An expectation value from energy bounds for a quartic potential on the line

(a) A particle on the line has H = −d²/dx² + V with V = x⁴ + 2|x|³ + 2|x| (ħ²/2m = 1). E₀ is its lowest energy. Enclose ⟨x²⟩₀, the average in the eigenstate of energy E₀.
(b) E₀ is its lowest energy among odd states. Enclose ⟨|x|⟩₀, the average in the eigenstate of energy E₀. The rest is as in (a).

Bounds are rounded outwards (lower ones down, upper ones up). Gaps and percentages come from the rounded numbers as printed.

(a) The ground state has no node, so work among even states. By symmetry all formulas are written for x > 0.

If H + λO ≥ e, then E₀ + λ⟨O⟩₀ ≥ e. With an upper bound on E₀, each sign of λ bounds ⟨O⟩₀ from one side. Here O = x². The state ψ = e^(−a²x²/2) has ⟨xⁿ⁺²⟩/⟨xⁿ⟩ = (n + 1)/(2a²) and ⟨x⟩ = 1/(√π·a), and kinetic energy a²/2. So ⟨H⟩ = a²/2 + 3/(4a⁴) + 2/(√π·a³) + 2/(√π·a), which has a minimum near a = 1.51, and a = 3/2 gives E₀ ≤ 9/8 + 4/27 + 16/(27√π) + 4/(3√π) < 2.3598. That decimal is used below.

For real W(x), integrating ‖ψ′ + Wψ‖² by parts gives H = A†A + U, with A = d/dx + W and U = V + W′ − W² (W(0) = 0 leaves no boundary term). As A†A ≥ 0, H ≥ inf U, and a number lies under U if the difference can be written with no negative term.

With λ = 6, V becomes x⁴ + 2x³ + 6x² + 2x. For W = 13x/4,
  W′ = 13/4 and W² = 169x²/16
  U = x⁴ + 2x³ − 73x²/16 + 2x + 13/4
  U − 81/25 = x⁴ + 2x³ − 73x²/16 + 2x + 1/100 = x(x − 3/4)²(x + 7/2) + x²/8 + x/32 + 1/100 ≥ 0
so H + 6O ≥ 81/25 = 3.24. Hence ⟨O⟩₀ ≥ (81/25 − 2.3598)/6 = 1467/10000 > 0.146.

With λ = −3, V becomes x⁴ + 2x³ − 3x² + 2x. For W = 4x/3,
  W′ = 4/3 and W² = 16x²/9
  U = x⁴ + 2x³ − 43x²/9 + 2x + 4/3
  U − 1418/1125 = x⁴ + 2x³ − 43x²/9 + 2x + 82/1125 = (x − 4/5)²(x² + 18x/5 + 17/450) + (137/450)(x − 2/5)² ≥ 0
so H − 3O ≥ 1418/1125 > 1.260. Hence ⟨O⟩₀ ≤ (1418/1125 − 2.3598)/(−3) < 0.367.

So 0.146 ≤ ⟨x²⟩₀ ≤ 0.367, a gap of 73% of the observable's standard deviation (0.302). Numerically (uncertified) ⟨x²⟩₀ ≈ 0.2198. On the same scale the lower bound misses it by 24%, and the upper by 49%.

(b) Writing ψ = xf(|x|) makes f a radial function in 3 dimensions, with ∇²f = f″ + 2f′/x and weight x². Below, x stands for |x|.

Here O = x. The state f = e^(−a²x²/2) has ⟨xⁿ⁺²⟩/⟨xⁿ⟩ = (n + 3)/(2a²) and ⟨x⟩ = 2/(√π·a), and kinetic energy 3a²/2. So ⟨H⟩ = 3a²/2 + 15/(4a⁴) + 8/(√π·a³) + 4/(√π·a), which has a minimum near a = 1.57, and a = 8/5 gives E₀ ≤ 96/25 + 9375/16384 + 125/(64√π) + 5/(2√π) < 6.925. That decimal is used below.

For real W(x), integrating ‖f′ + Wf‖² by parts gives H = A†A + U, with A = d/dx + W and U = V + div W − W², where div W = W′ + 2W/x (it is enough to treat f that vanish near x = 0).

With λ = 4, V becomes x⁴ + 2x³ + 6x. For W = 3x²/10 + 71x/30 + 1/6,
  div W = 6x/5 + 71/10 + 1/(3x) and W² = 9x⁴/100 + 71x³/50 + 5131x²/900 + 71x/90 + 1/36
  U = 91x⁴/100 + 29x³/50 − 5131x²/900 + 577x/90 + 1273/180 + 1/(3x)
  x(U − 48/5) = 91x⁵/100 + 29x⁴/50 − 5131x³/900 + 577x²/90 − 91x/36 + 1/3 = (x − 1/3)²[(x − 1)²(91x/100 + 827/300) + (1/4)(x − 367/450)² + 1523/517500] + (9409/745200)(x − 235/291)² ≥ 0
so H + 4O ≥ 48/5 = 9.6. Hence ⟨O⟩₀ ≥ (48/5 − 6.925)/4 = 107/160 > 0.668.

With λ = −4, V becomes x⁴ + 2x³ − 2x. For W = 3x²/4 + 5x/4,
  div W = 3x + 15/4 and W² = 9x⁴/16 + 15x³/8 + 25x²/16
  U = 7x⁴/16 + x³/8 − 25x²/16 + x + 15/4
  U − 15/4 = 7x⁴/16 + x³/8 − 25x²/16 + x = x(x − 1)²(7x/16 + 1) ≥ 0
so H − 4O ≥ 15/4 = 3.75. Hence ⟨O⟩₀ ≤ (15/4 − 6.925)/(−4) = 127/160 < 0.794.

So 0.668 ≤ ⟨|x|⟩₀ ≤ 0.794, a gap of 43% of the observable's standard deviation (0.296). Numerically (uncertified) ⟨|x|⟩₀ ≈ 0.7252. On the same scale the lower bound misses it by 19%, and the upper by 23%.